Ground-state bootstrap of a double well coupled to two harmonic modes

On the whole of ℝ³, with ħ = 1, H = 0.5p_x² + 0.125p_y² + 0.5p_z² + V and
  V = 0.5(x² − 1)² + 3(y − x)² + 0.5(z − x²/4)².
Bound the ground energy E₀ on both sides.

Bounds, including derived ones, are rounded outwards (lower ones down, upper ones up). Widths, growth factors and percentages come from the printed numbers, and keep two significant digits.

Expanded, V = 0.53125x⁴ − 0.25x²z + 2x² − 6xy + 3y² + 0.5z² + 0.5. The ground state is invariant under (x, y) → (−x, −y). The partial derivatives of V are
  V_x = 2.125x³ − 0.5xz + 4x − 6y
  V_y = −6x + 6y
  V_z = −0.25x² + z
Stationarity, ⟨[H, O]⟩ = 0, gives
  O = xp_x: ⟨p_x²⟩ = 2.125⟨x⁴⟩ − 0.5⟨x²z⟩ + 4⟨x²⟩ − 6⟨xy⟩
  O = yp_y: ⟨p_y²⟩ = −24⟨xy⟩ + 24⟨y²⟩
  O = zp_z: ⟨p_z²⟩ = −0.25⟨x²z⟩ + ⟨z²⟩
  O = p_z: −0.25⟨x²⟩ + ⟨z⟩ = 0
  O = 0.25xp_y − yp_x: −2.125⟨x³y⟩ + 0.5⟨xyz⟩ − 1.5⟨x²⟩ − 2.5⟨xy⟩ + 6⟨y²⟩ = 0
So E₀ = ⟨ε⟩, with ε = 1.59375x⁴ − 0.625x²z + 4x² − 12xy + 6y² + z² + 0.5.

Every state has ⟨O†O⟩ ≥ 0, and the ground state also has ⟨O†[H, O]⟩ ≥ 0, as O cannot lower its energy. For O = ∂_x + W, with a polynomial W, these are ⟨P⟩ ≥ 0 and ⟨N⟩ ≥ 0, where
  P = xV_x + W² − W_x, N = ½V_xx − 2WV_x + 0.5W_x² + 0.125W_y² + 0.5W_z², and likewise in the other variables, with their own ⟨p²⟩ from above as the first term of P.

From below:
  O = ∂_x + 2.2x − 2.1y: P₁ = 2.125x⁴ − 0.5x²z + 8.84x² − 15.24xy + 4.41y² − 2.2
  O = ∂_y − 2.1x + 2.5y: P₂ = 4.41x² − 34.5xy + 30.25y² − 2.5
  O = ∂_z + z − 0.25x²: P₃ = 0.0625x⁴ − 0.75x²z + 2z² − 1
  ε − 0.5P₁ − 0.125P₂ − 0.5P₃ = 0.5x⁴ − 0.97125x² − 0.0675xy + 0.01375y² + 2.4125
This equals 1.84 + Σ vᵀGv, where the positive pivots of G's Gaussian elimination show that it is a sum of squares:
  v = (x², 1), G = [0.5, −0.528125; −0.528125, 0.5725], pivots ≈ 0.50, 0.015
  v = (y, x), G = [0.01375, −0.03375; −0.03375, 0.085], pivots ≈ 0.014, 0.0022
Hence E₀ ≥ 1.84.

Give weight 1 to x and weight 2 to y, z and each momentum. Both conditions, for all O up to a total weight, and stationarity, for products of two such O, form a semidefinite program in the moments. Its least and greatest ⟨H⟩ bound E₀, and its duals are checked exactly. The width between the bounds is relative to the zero-point energy, E₀ − min V ≈ 2.27.

constraints | free moments | lower | upper | width | seconds
⟨V⟩ with position moments only | 7 | 0 | none | — | 0.02
weight 2, without ⟨O†[H, O]⟩ ≥ 0 | 6 | 1.89 | none | — | 0.02
weight 2 (8 operators) | 6 | 1.89 | 2.354 | 0.20 | 0.04
weight 3 (14 operators) | 15 | 2.248 | 2.348 | 0.044 | 0.07
weight 4 (35 operators) | 33 | 2.269692 | 2.27032 | 2.8×10⁻⁴ | 0.3
weight 5 (56 operators) | 71 | 2.2697627 | 2.269786 | 1.0×10⁻⁵ | 2
weight 6 (112 operators) | 117 | 2.26976588 | 2.26976589 | 4.4×10⁻⁹ | 17

Trial states give E₀ ≤ 2.62 (Hartree product) and E₀ ≤ 2.26976589 (24 oscillator states a variable). The bootstrap's upper bound passes the first at weight 2.

With constraints left out at weight 4, each bound's distance from the opposite end of the best interval, [2.26976588, 2.26976589], grows by the factor in brackets:

restriction | lower | upper
no product of two momenta | 2.2655 (×58) | 2.301 (×56)
no O above weight 2 mixes variables | 2.259 (×150) | 2.330 (×110)
⟨O†[H, O]⟩ ≥ 0 only to weight 3, stationarity kept | 2.249 (×280) | 2.348 (×140)
⟨O†O⟩ only to weight 3 | 2.2683 (×20) | 2.288 (×33)
no O of weight 4 acts on x | 2.254 (×210) | 2.344 (×130)

The same constraints bound other means. The further columns are uncertified.

mean of | certified at weight 4 | a loose optimum at weight 2, without ⟨O†[H, O]⟩ ≥ 0 | Hartree product state
z | [0.12872, 0.12920] | 0.26 | 0.16
x² | [0.5149, 0.5168] | 1.03 | 0.63
y² | [0.4161, 0.4183] | 0.91 | 0.55
z² | [0.52227, 0.52240] | 0.57 | 0.52
xy | [0.3543, 0.3565] | 0.86 | 0.45
y²z² | [0.2257, 0.2270] | not fixed | 0.29
x²z² | [0.2802, 0.2813] | not fixed | 0.33
x⁴ | [0.6304, 0.6335] | 1.06 | 0.76
p_x² | [1.2241, 1.2256] | 1.11 | 1.39

O = 0.28x + y + 0.02xz − 0.03x³ has zero mean, ⟨O[H, O]⟩ ≤ 0.1546 and ⟨O²⟩ ≥ 0.6246, so E₁ − E₀ ≤ 0.248 (diagonalization gives 0.237). A Gaussian with variances 0.18, 0.1 and 0.5, centred at (0.67, 0.67, 0.16), gives E₀ ≤ 2.622, above the best upper bound by 16% of the zero-point energy. The harmonic approximation min V + ½Σω, with min V ≈ 0 and ω ≈ 0.72, 1.01, 3.35, gives 2.54, which is provably too high.